One- and two-photon Jaynes–Cummings model: second level of a sector

A doublet (σz = ±1, σ₊ = σ₋† = |↑⟩⟨↓|) couples to an untruncated oscillator a. In units of a's quantum,
H = a†a + 0.1σz + 0.3(a²σ₊ + a†²σ₋) + 0.8(aσ₊ + a†σ₋).
Enclose the second-lowest eigenvalue E among the states that H connects to |1,↓⟩ (one quantum).

Bounds are rounded outwards (lower ones down, upper ones up). Gaps come from the printed numbers.

a²σ₊ annihilates |1,↓⟩, and aσ₊ and a†²σ₋ alternately generate |1,↓⟩, |0,↑⟩, |2,↓⟩, |1,↑⟩, |3,↓⟩, …. In this chain d(n) = ⟨n|H|n⟩ and β(n) = ⟨n−1|H|n⟩², counting sites from 0.
|j+1,↓⟩: d(2j) = (j+1) − 0.1 = j + 0.9, β(2j) = 0.09j(j+1).
|j,↑⟩: d(2j+1) = j + 0.1, β(2j+1) = 0.64(j+1).
Thus d = 0.9, 0.1, 1.9, 1.1, 2.9, 2.1, 3.9, 3.1, … and β = 0, 0.64, 0.18, 1.28, 0.54, 1.92, 1.08, 2.56, ….

For any weight q > 0, a link can lower the energy by at most qψ(n)² + (β/q)ψ(n−1)², by a completed square. So H ≥ diag R, with R(n) = d(n) − q(n) − β(n+1)/q(n+1) and q(0) = 0. For the tail, q(2j) = 0.6(j+1) and q(2j+1) = 0.5(j+1) give, for n ≥ 1,
R(2j) = j + 0.9 − 0.6(j+1) − 1.28 = 0.4j − 0.98,
R(2j+1) = j + 0.1 − 0.5(j+1) − 0.15(j+1) = 0.35j − 0.55.
Beyond site 9, R(n) ≥ R(10) = 1.02 ≥ x = 0.116, so there the pivots of H − x, eliminated inwards by p(n) = d(n) − x − β(n+1)/p(n+1), are at least q(n). From q(10) = 3.6, rounding down:
p(9): 3.984 − 2.7/3.6 → 3.234
p(8): 4.784 − 3.2/3.234 → 3.794
p(7): 2.984 − 1.8/3.794 → 2.509
p(6): 3.784 − 2.56/2.509 → 2.763
p(5): 1.984 − 1.08/2.763 → 1.593
p(4): 2.784 − 1.92/1.593 → 1.578
p(3): 0.984 − 0.54/1.578 → 0.641
p(2): 1.784 − 1.28/0.641 → −0.213
p(1): −0.016 + 0.18/0.213 → 0.829
p(0): 0.784 − 0.64/0.829 → 0.011
With one negative pivot, Sylvester's law of inertia allows at most one level below x, so E ≥ 0.116.

Cutting the chain after site 9 can only raise each level (Ritz). At x = 0.118, rounding up:
p(9): 3.982 → 3.982
p(8): 4.782 − 3.2/3.982 → 3.979
p(7): 2.982 − 1.8/3.979 → 2.53
p(6): 3.782 − 2.56/2.53 → 2.771
p(5): 1.982 − 1.08/2.771 → 1.593
p(4): 2.782 − 1.92/1.593 → 1.577
p(3): 0.982 − 0.54/1.577 → 0.64
p(2): 1.782 − 1.28/0.64 → −0.218
p(1): −0.018 + 0.18/0.218 → 0.808
p(0): 0.782 − 0.64/0.808 → −0.01
Two are negative, so E < 0.118.

Likewise, with more digits and enough sites to converge, for levels 1 to 3:
level | uncoupled | lower | upper
1 | 0.1 | −0.4857 | −0.4856
2 | 0.9 | 0.1171 | 0.1172
3 | 1.1 | 0.7669 | 0.7670
Levels 1 and 2 stay at least 0.602 apart.

Levels 1 to 3 have the mean spacing D ≈ 0.626. Each row is a separate certificate, whose pivots keep more digits than the worked ones.
last site kept | lower (pivots) | upper (chain cut there) | gap/D | time
1 | −0.58 (tail) | 1.40 | 3.2 | 3 ms
3 | −0.18 (tail) | 0.35 | 0.85 | 3 ms
5 | 0.111 | 0.143 | 0.051 | 3 ms
7 | 0.1164 | 0.1190 | 0.0042 | 4 ms
10 | 0.117117 | 0.117139 | 3.5e-5 | 3 ms
13 | 0.117125372 | 0.117125436 | 1.0e-7 | 3 ms
(tail): set by the least R further out.

The uncertified eigenvector's largest weights are 52% on |1,↑⟩, 17% on |2,↓⟩ and 11% on |3,↓⟩, with ⟨a†a⟩ ≈ 1.49 and ⟨σz⟩ ≈ 0.319.